Rydberg blockade on a 20-site patch of the kagome lattice, at detuning Δ = 4

20 atoms sit on a triangular grid of spacing 1 (dots are empty):
 .   .   1   .   2   .
   .   3   4   5   6
 .   .   .   7   .   8
   .   9  10  11  12
13   .  14   .  15   .
  16  17  18  19   .
 .   .   .  20   .   .
A radius of 1.3 blockades 29 pairs. No such pair may be doubly excited. In units of half the Rabi frequency, H = −Σ σˣᵢ − Δk on the allowed configurations, where k counts excited atoms and Δ = 4. Bound the lowest energy E₀.

Bounds, including those on Hψ/ψ, ⟨k⟩ and the cliques' levels, are rounded outwards (lower ones down, upper ones up). Widths come from the printed bounds.

Keeping the blockade only inside the cliques {1,3,4}, {2,5,6}, {7}, {8}, {9,10,14}, {11,12,15}, {13,16}, {17}, {18,19,20} enlarges the space, which can only lower the energy. Each clique is then a superatom whose drive grows as √size, with lowest level −(4 + √(16 + 4×3))/2 > −4.646, −(4 + √(16 + 4×2))/2 > −4.45 and −(4 + √(16 + 4×1))/2 > −4.237, so E₀ ≥ −5×4.646 − 4.45 − 3×4.237 = −40.391.

Off-diagonal elements are ≤ 0, so E₀ ≥ min Hψ/ψ for any ψ > 0 (Barta). The N(k) configurations with k excitations leave at most F(k) atoms free to be excited. Take ψ = 2ᵏ. Then Hψ/ψ (last column) is lowest for an excited set that leaves the most free:
k | N | such a set | its free atoms | F | −k/2 − 4k − 2F ≥
0 | 1 | {} | {1…20} | 20 | −40
1 | 20 | {13} | {1…12,14,15,17,18,19,20} | 18 | −40.5
2 | 161 | {1,13} | {2,5…12,14,15,17,18,19,20} | 15 | −39
3 | 674 | {2,8,13} | {1,3,4,7,9,10,11,14,15,17,18,19,20} | 13 | −39.5
4 | 1581 | {9,13,17,20} | {1…8,11,12,15} | 11 | −40
5 | 2080 | {1,9,13,17,20} | {2,5,6,7,8,11,12,15} | 8 | −38.5
6 | 1445 | {2,8,9,13,17,20} | {1,3,4,7,11,15} | 6 | −39
7 | 462 | {2,8,9,13,15,17,20} | {1,3,4,7} | 4 | −39.5
8 | 57 | {2,7,8,9,13,15,17,20} | {1,3} | 2 | −40
9 | 2 | {1,2,7,8,9,13,15,17,20} | {} | 0 | −40.5
So this ψ gives E₀ ≥ −40.50. From above, ψ = 11.4ᵏ weights the rows by N×129.96ᵏ, mostly k = 7 (1.11%), k = 8 (17.78%) and k = 9 (81.08%). The unrounded weights give ⟨k⟩ ≥ 8.7991, so E₀ ≤ −(4 + 2/11.4)⟨k⟩ ≤ −36.74.

Now let ψ be any function of k. Barta gives E₀ ≥ −40.05 if every ratio r(k) = ψ(k+1)/ψ(k) has F(k)r(k) ≤ 40.05 − 4k − k/r(k−1). Rounding each down:
  r(0) = 40.05/20 → 2.002
  r(1) = (40.05 − 4 − 1/2.002)/18 → 1.975
  r(2) = (40.05 − 8 − 2/1.975)/15 → 2.069
  r(3) = (40.05 − 12 − 3/2.069)/13 → 2.046
  r(4) = (40.05 − 16 − 4/2.046)/11 → 2.008
  r(5) = (40.05 − 20 − 5/2.008)/8 → 2.194
  r(6) = (40.05 − 24 − 6/2.194)/6 → 2.219
  r(7) = (40.05 − 28 − 7/2.219)/4 → 2.223
  r(8) = (40.05 − 32 − 8/2.223)/2 → 2.225
and finally 40.05 − 36 − 9/2.225 ≈ 0.0051 ≥ 0. This is a tridiagonal eigenproblem with squared off-diagonals (k+1)F(k) = 20, 36, 45, 52, 55, 48, 42, 32, 18. Rayleigh's upper bound replaces F(k) by its mean (k+1)N(k+1)/N(k), giving 20, 2²×161/20 ≈ 32.2, 3²×674/161 ≈ 37.7, 4²×1581/674 ≈ 37.5, 5²×2080/1581 ≈ 32.9, 6²×1445/2080 ≈ 25.0, 7²×462/1445 ≈ 15.7, 8²×57/462 ≈ 7.90, 9²×2/57 ≈ 2.84.

Barta's and Rayleigh's bounds, each optimized separately, with parameters counted after symmetry and widths relative to the 2.3449 that driving provably gains below −36:
  ψ(k), from the two tridiagonal eigenvalues (9 parameters): [−40.0468, −36.7689], 140%
  a factor per excited atom (19 parameters, 0.1 s): [−38.6355, −38.3448], 12%
  × a function of k (27 parameters, 0.2 s): [−38.4108, −38.3448], 2.8%
  × a factor per free atom (41 parameters, 2 s): [−38.3466, −38.3449], 0.072%
  × pair factors at distance 2 in the blockade graph (65 parameters, 10 s): [−38.3462, −38.3449], 0.055%
  eigenvector (all 6483 configurations): [−38.3450, −38.3449]

Eigenvectors also give E₀ ≥ −36.2327 at Δ = 3.75 and −40.4713 at 4.25. By concavity in Δ, the ground state's ⟨k⟩ lies between 4(38.3449 − 36.2327) = 8.4488 and 4(40.4713 − 38.3449) = 8.5056. So a measurement finds one of the 2 maximum independent sets with probability ≥ ⟨k⟩ − 8 ≥ 0.4488 (numerically 0.58).